Binary alloy on the hcp lattice, with V₁, V₁′, V₂ and V₄

The infinite hcp lattice consists of the integer points (x, y, z) with x − y ≡ 0 mod 3 for even z and x − y ≡ 1 mod 3 for odd z, with metric R² = x² + xy + y² + 2z². Each site has an occupation n = 0 or 1, and H = Σ V nᵢnⱼ, counting each pair once, with couplings labelled by symmetry class. A solute atom has n = 1, and a host atom n = 0.

class | R² | example | pairs per site
1 | 3 | (0,0,0) to (1,1,0), Δz = 0 | 3
1′ | 3 | (0,0,0) to (1,0,1), Δz = ±1 | 3
2 | 6 | (0,0,0) to (0,2,1) | 3
4 | 9 | (0,0,0) to (2,1,1), Δz = ±1 | 6

Bound the least energy per site E₀ at each concentration θ from 0 to 1/2, for (V₁, V₁′, V₂, V₄) = (20, 20, 8, 7), (8, −1, −1, 1), (12, 8, 8, 3) and (5, −5, 1, 1).

With spatial averages θ = ⟨n⟩ and P = ⟨nᵢnⱼ⟩, the energy per site is E = 3V₁P₁ + 3V₁′P₁′ + 3V₂P₂ + 6V₄P₄. An inequality that holds in every state of a small cluster can be averaged over all the cluster's symmetry images. That makes it a linear constraint on these moments in any configuration, periodic or not. Below, a, b, c, … are the values on a cluster's sites, in order, and brackets give the classes of their pairs. Coexisting domains of two structures attain the chord between their points (θ, E). Kanamori's method proves a chord to be E₀ by writing E minus the chord as a sum of nonnegative terms.

For (20, 20, 8, 7), E = 60P₁ + 60P₁′ + 24P₂ + 42P₄. A search of periodic cells suggests these structures, with moments (θ, P₁, P₁′, P₂, P₄):
I: the pure host; (0, 0, 0, 0, 0); E = 0
II: solute atoms only where 2x + 3z ≡ 1 mod 6 (6-site cell, space group P-62m); (1/6, 0, 0, 0, 0); E = 0
III: solute atoms only where 2x + 3z ≡ 0, 2 mod 6 (6-site cell, space group P-62m); (1/3, 1/6, 0, 0, 0); E = 10
IV: solute atoms only where z ≡ 1 mod 2 (2-site cell, space group P-6m2); (1/2, 1/2, 0, 0, 0); E = 30

Chord I–II is exact, as E = 60P₁ + 60P₁′ + 24P₂ + 42P₄ ≥ 0.
On the 6-site cluster a (0,0,0), b (1,1,0), c (−1,2,0), d (1,0,1), e (2,1,1), f (0,2,1) [ab, ac, bc, de, df, ef in class 1; ad, bd, be, bf, cf in 1′; af, cd in 2; ae, ce in 4], the integer N = a+b+c+d+e+f has ⟨N⟩ = 6θ and ⟨N²⟩ = 6θ + 12P₁ + 10P₁′ + 4P₂ + 4P₄, so (N−1)(N−2) ≥ 0 gives L₁ = 1 − 6θ + 6P₁ + 5P₁′ + 2P₂ + 2P₄ ≥ 0.
Chord II–III is exact, as E − (60θ − 10) = 10L₁ + 10P₁′ + 4P₂ + 22P₄ ≥ 0.
On the tetrahedron a (0,0,0), b (−2,1,0), c (1,0,1), d (0,2,1) [ab, cd in 1; ac in 1′; ad in 2; bc, bd in 4], N = a+b+c+d has ⟨N⟩ = 4θ and ⟨N²⟩ = 4θ + 4P₁ + 2P₁′ + 2P₂ + 4P₄, so (N−1)(N−2) ≥ 0 gives L₂ = 1 − 4θ + 2P₁ + P₁′ + P₂ + 2P₄ ≥ 0.
On the rhombus a (0,0,0), b (1,1,0), c (0,−1,1), d (1,0,1) [ab, cd in 1; ac, ad, bd in 1′; bc in 4], N = a+b+c+d has ⟨N⟩ = 4θ and ⟨N²⟩ = 4θ + 4P₁ + 6P₁′ + 2P₄, so (N−1)(N−2) ≥ 0 gives L₃ = 1 − 4θ + 2P₁ + 3P₁′ + P₄ ≥ 0.
On the tetrahedron a (0,0,0), b (1,1,0), c (1,0,1), d (0,2,1) [ab, cd in 1; ac, bc, bd in 1′; ad in 2], N = a+b+c+d has ⟨N⟩ = 4θ and ⟨N²⟩ = 4θ + 4P₁ + 6P₁′ + 2P₂, so (N−1)(N−2) ≥ 0 gives L₄ = 1 − 4θ + 2P₁ + 3P₁′ + P₂ ≥ 0.
Chord III–IV is exact, as E − (120θ − 30) = 15L₂ + 12L₃ + 3L₄ + 6P₂ ≥ 0.

The formation energies E − 186θ are −31 (II), −52 (III) and −63 (IV). A linear program at fixed θ also bounds E₀, starting from the range that the one-site moment leaves each term alone (Fréchet's inequalities). The table gives its bound at the θ of II, III and IV as larger clusters are admitted, and the worst gap there, relative to the 33/2 by which IV beats a random arrangement with the same θ, which has E = 93/2.

θ | 1/6 | 1/3 | 1/2 | gap
each term alone (Fréchet) | 0 | 0 | 0 | 182%
plus L on ≤ 4 sites | 0 | 10 | 30 | 0
plus L on ≤ 6 sites | 0 | 10 | 30 | 0

For (8, −1, −1, 1), E = 24P₁ − 3P₁′ − 3P₂ + 6P₄. The candidates are:
I: θ = 0, E = 0
V: solute atoms only at (0,0,0), (0,2,1), with periods (0,0,2), (2,2,0), (−2,4,0) (8-site cell, D0₁₉ order); (1/4, 0, 0, 1/4, 0); E = −3/4
VI: solute atoms only where x ≡ 0 mod 3 (6-site cell, space group Cmcm); (1/3, 0, 1/9, 1/9, 1/9); E = 0
VII: solute atoms only where x + y ≡ 0 mod 2 (4-site cell, B19 order); (1/2, 1/6, 1/6, 1/2, 1/6); E = 3

On a (0,0,0), b (1,1,0), c (−1,2,0), d (1,0,1), e (0,2,1) [ab, ac, bc, de in 1; ad, bd, be, ce in 1′; ae, cd in 2], N = a+b+c−d−e has ⟨N⟩ = θ and ⟨N²⟩ = 5θ + 8P₁ − 8P₁′ − 4P₂, so N(N−1) ≥ 0 gives L₅ = θ + 2P₁ − 2P₁′ − P₂ ≥ 0.
Chord I–V is exact, as E + 3θ = 3L₅ + 18P₁ + 3P₁′ + 6P₄ ≥ 0.
On the tetrahedron a (0,0,0), b (1,1,0), c (−1,2,0), d (0,−1,1) [ab, ac, bc in 1; ad in 1′; bd, cd in 4], N = a+b+c+d has ⟨N⟩ = 4θ and ⟨N²⟩ = 4θ + 6P₁ + 2P₁′ + 4P₄, so (N−1)(N−2) ≥ 0 gives L₆ = 1 − 4θ + 3P₁ + P₁′ + 2P₄ ≥ 0.
Chord V–VI is exact, as E − (9θ − 3) = 3L₅ + 3L₆ + 9P₁ ≥ 0.
On (0,0,0), (1,1,0), (−1,2,0) [all pairs in class 1], (a+b+c−1)(a+b+c−2) ≥ 0 gives L₇ = 1 − 3θ + 3P₁ ≥ 0.
Chord VI–VII is exact, as E − (18θ − 6) = 3L₅ + 3L₆ + 3L₇ ≥ 0.
The formation energies E − 24θ are −27/4 (V), −8 (VI) and −9 (VII). At θ = 1/2 the linear program's bound, with Fréchet's inequalities always kept, drops from 3 to 1 without L₅, 16/7 without L₆ and 2 without L₇. No other single L matters there.

For (12, 8, 8, 3), E = 36P₁ + 24P₁′ + 24P₂ + 18P₄. The candidates are:
I: θ = 0, E = 0
II: θ = 1/6, E = 0
VIII: solute atoms only where x + y + 4z ≡ 0, 3 mod 8 (16-site cell, space group Pnma); (1/4, 0, 1/12, 0, 1/24); E = 11/4
III: θ = 1/3, E = 6
IV: θ = 1/2, E = 18

Chord I–II is exact, as E = 36P₁ + 24P₁′ + 24P₂ + 18P₄ ≥ 0.
On a (2,−1,0), b (0,0,0), c (1,1,0), d (−1,2,0), e (0,3,0), f (0,−1,1), g (1,0,1), k (−1,1,1), l (2,1,1), m (0,2,1), add these lines, whose means follow the arrows:
  −(a + b + d + e + f + k + l + m) − 2(c + g) → −12θ
  ab + ac + bc + bd + cd + ce + de + fg + fk + gk + gl + gm + km + lm → 14P₁
  2cg + ag + bf + bg + cl + cm + em → 8P₁′
  af + ck + dg + el → 4P₂
  ak + am + bl + cf + df + dl + eg + ek → 8P₄
Over 2¹⁰ states the least sum is −2, so L₈ = 1 − 6θ + 7P₁ + 4P₁′ + 2P₂ + 4P₄ ≥ 0.
On the sites of L₈, add:
  −2(a + e + f + l) − 4(b + d + k + m) − 6(c + g) → −36θ
  4(bc + cd + gk + gm) + 2(ab + ac + bd + ce + de + fg + fk + gl + km + lm) → 36P₁
  6cg + 4(bg + cm) + 2(ag + bf + bk + cl + dk + dm + em) → 28P₁′
  4(ck + dg) + 2bm + af + el → 12P₂
  2(ak + am + bl + cf + df + dl + eg + ek) → 16P₄
Over 2¹⁰ states the least sum is −6, so L₉ = 3 − 18θ + 18P₁ + 14P₁′ + 6P₂ + 8P₄ ≥ 0.
Chord II–VIII is exact, as E − (33θ − 11/2) = L₁ + 3L₈ + (1/2)L₉ + 13P₂ ≥ 0.
On a (2,−1,0), b (0,0,0), c (1,1,0), d (−1,2,0), e (0,3,0), f (1,0,1), g (−1,1,1), k (2,1,1), l (0,2,1), add:
  −3(a + e) − 4(b + d + k) − 6(c + f + g + l) → −42θ
  4(bc + cd + fg + fl + gl) + 3(ab + de) + 2(ac + bd + ce + fk + kl) → 36P₁
  4(cf + cl) + 2(bf + bg + ck + dg + dl) + af + el → 20P₁′
  5(bl + df) + 4cg + 2(ak + ek) → 18P₂
  4(ag + al + ef + eg) + 2(bk + dk) → 20P₄
  2gk − (ad + be) → 0, in a further class 4′, with R² = 9
Over 2⁹ states the least sum is −8, so L₁₀ = 4 − 21θ + 18P₁ + 10P₁′ + 9P₂ + 10P₄ ≥ 0.
Chord VIII–III is exact, as E − (39θ − 7) = L₉ + L₁₀ + 9P₂ ≥ 0.
On the rectangle a (2,−1,0), b (0,0,0), c (2,1,1), d (0,2,1) [ab, cd in 1; ac, bd in 2; ad, bc in 4], N = a+b+c+d has ⟨N⟩ = 4θ and ⟨N²⟩ = 4θ + 4P₁ + 4P₂ + 4P₄, so (N−1)(N−2) ≥ 0 gives L₁₁ = 1 − 4θ + 2P₁ + 2P₂ + 2P₄ ≥ 0.
On the regular octahedron a (0,0,0), b (1,1,0), c (−1,2,0), d (1,0,1), e (−1,1,1), f (0,2,1) [ab, ac, bc, de, df, ef in 1; ad, ae, bd, bf, ce, cf in 1′; af, be, cd in 2], N = a+b+c+d+e+f has ⟨N⟩ = 6θ and ⟨N²⟩ = 6θ + 12P₁ + 12P₁′ + 6P₂, so (N−2)(N−3) ≥ 0 gives L₁₂ = 1 − 4θ + 2P₁ + 2P₁′ + P₂ ≥ 0.
Chord III–IV is exact, as E − (72θ − 18) = 6L₁₁ + 12L₁₂ + 6P₄ ≥ 0.
The formation energies E − 102θ are −17 (II), −91/4 (VIII), −28 (III) and −33 (IV). At θ = 1/2 the linear program's bound drops from 18 to 17 without L₁₁ and 17 without L₁₂. No other single L matters there.

For (5, −5, 1, 1), E = 15P₁ − 15P₁′ + 3P₂ + 6P₄. The candidates are:
I: θ = 0, E = 0
IX: solute atoms only at (2,−1,0), (0,0,0), (4,1,0), (3,3,0), (−2,4,0), (−1,5,0), (1,0,1), (3,2,1), (−1,4,1), with periods (0,0,2), (8,−1,0), (1,7,0) (38-site cell, space group P-6); (9/38, 1/38, 2/19, 0, 0); E = −45/38
X: solute atoms only at (2,−1,0), (0,0,0), (4,1,0), (0,−1,1), (1,0,1), (5,1,1), with periods (0,0,2), (3,3,0), (−3,6,0) (18-site cell, space group P6₃/mmc); (1/3, 1/9, 2/9, 1/9, 0); E = −4/3
XI: solute atoms only where 2x − 4y + 7z ≡ 0, 1, 2, 3, 6, 11 mod 14 (14-site cell, space group P6₃/m); (3/7, 1/7, 2/7, 1/7, 1/14); E = −9/7
XII: solute atoms only where y ≡ 0, 1 mod 4 (8-site cell, space group Pbcm); (1/2, 1/6, 1/3, 1/6, 1/6); E = −1

On the regular tetrahedron a (2,−1,0), b (0,0,0), c (1,1,0), d (1,0,1) [ab, ac, bc in 1; ad, bd, cd in 1′], N = a+b+c−d has ⟨N⟩ = 2θ and ⟨N²⟩ = 4θ + 6P₁ − 6P₁′, so N(N−1) ≥ 0 gives L₁₃ = θ + 3P₁ − 3P₁′ ≥ 0.
Chord I–IX is exact, as E + 5θ = 5L₁₃ + 3P₂ + 6P₄ ≥ 0.
On a (0,0,0), b (−2,1,0), c (1,1,0), d (−1,2,0), e (0,3,0), f (0,−1,1), g (1,0,1), k (−1,1,1), l (2,1,1), m (0,2,1), add:
  a + c + k + m − (b + e + f + l) − 2(d + g) → −4θ
  2(bd + de + fg + gl) + ad + cd + gk + gm → 12P₁
  −(af + ag + bk + cg + cl + dk + dm + em) − 2(ak + cm) → −12P₁′
  2(bf + dg + el) → 6P₂
  2(bg + df + dl + eg) + al + bm + cf + ek → 12P₄
Over 2¹⁰ states the least sum is −2, so L₁₄ = 1 − 2θ + 6P₁ − 6P₁′ + 3P₂ + 6P₄ ≥ 0.
Chord IX–X is not proved: E − (−(17/11)θ − 19/22) = (36/11)L₁₃ + (19/22)L₁₄ + (9/22)P₂ + (9/11)P₄ ≥ 0 falls 1/22 short, at moments (1/4, 1/66, 13/132, 0, 0) for which no structure was found.
On the tetrahedron a (0,0,0), b (0,3,0), c (1,0,1), d (−1,1,1) [cd in 1; ac, ad in 1′; bc, bd in 4; ab in 4′], N = b+c+d−a has ⟨N⟩ = 2θ and ⟨N²⟩ = 4θ + 2P₁ − 4P₁′ + 4P₄ − 2P₄′, so N(N−1) ≥ 0 gives θ + P₁ − 2P₁′ + 2P₄ − P₄′ ≥ 0. On the tetrahedron a (2,−1,0), b (0,0,0), c (3,0,0), d (0,2,1) [ab, ac in 1; bd in 2; ad, cd in 4; bc in 4′], N = a+b+c+d has ⟨N⟩ = 4θ and ⟨N²⟩ = 4θ + 4P₁ + 2P₂ + 4P₄ + 2P₄′, so (N−1)(N−2) ≥ 0 gives 1 − 4θ + 2P₁ + P₂ + 2P₄ + P₄′ ≥ 0. Adding these two cancels P₄′ and leaves L₁₅ = 1 − 3θ + 3P₁ − 2P₁′ + P₂ + 4P₄ ≥ 0.
On the sites of L₁₀, add:
  c − (a + b + d + e) − 2k → −5θ
  2bd + ab + ac + ce + de + fk + kl − (bc + cd) → 6P₁
  −(af + bg + cf + ck + cl + dg + el) → −7P₁′
  ak + bl + cg + df + ek → 5P₂
  2(bk + dk) + ag + al + ef + eg → 8P₄
Over 2⁹ states the least sum is −2, so L₁₆ = 2 − 5θ + 6P₁ − 7P₁′ + 5P₂ + 8P₄ ≥ 0.
Chord X–XI is exact, as E − ((1/2)θ − 3/2) = (7/2)L₁₃ + (1/2)L₁₅ + (1/2)L₁₆ ≥ 0.
On (0,0,0), (1,1,0), (1,0,1) [ab in 1; ac, bc in 1′], (a+b−c)(a+b−c−1) ≥ 0 gives L₁₇ = θ + P₁ − 2P₁′ ≥ 0.
On (0,0,0), (−1,2,0), (2,1,1) [ab in 1; ac, bc in 4], (a+b+c−1)(a+b+c−2) ≥ 0 gives L₁₈ = 1 − 3θ + P₁ + 2P₄ ≥ 0.
Chord XI–XII is exact, as E − (4θ − 3) = 2L₅ + (5/2)L₁₁ + (11/2)L₁₇ + (1/2)L₁₈ ≥ 0.
The formation energies E − 9θ are −63/19 (IX), −13/3 (X), −36/7 (XI) and −11/2 (XII). At θ = 1/2 the linear program's bound drops from −1 to −6/5 without L₁₁, −6/5 without L₁₇ and −21/20 without L₁₈. No other single L matters there.

The searches whose results were kept took 1 s.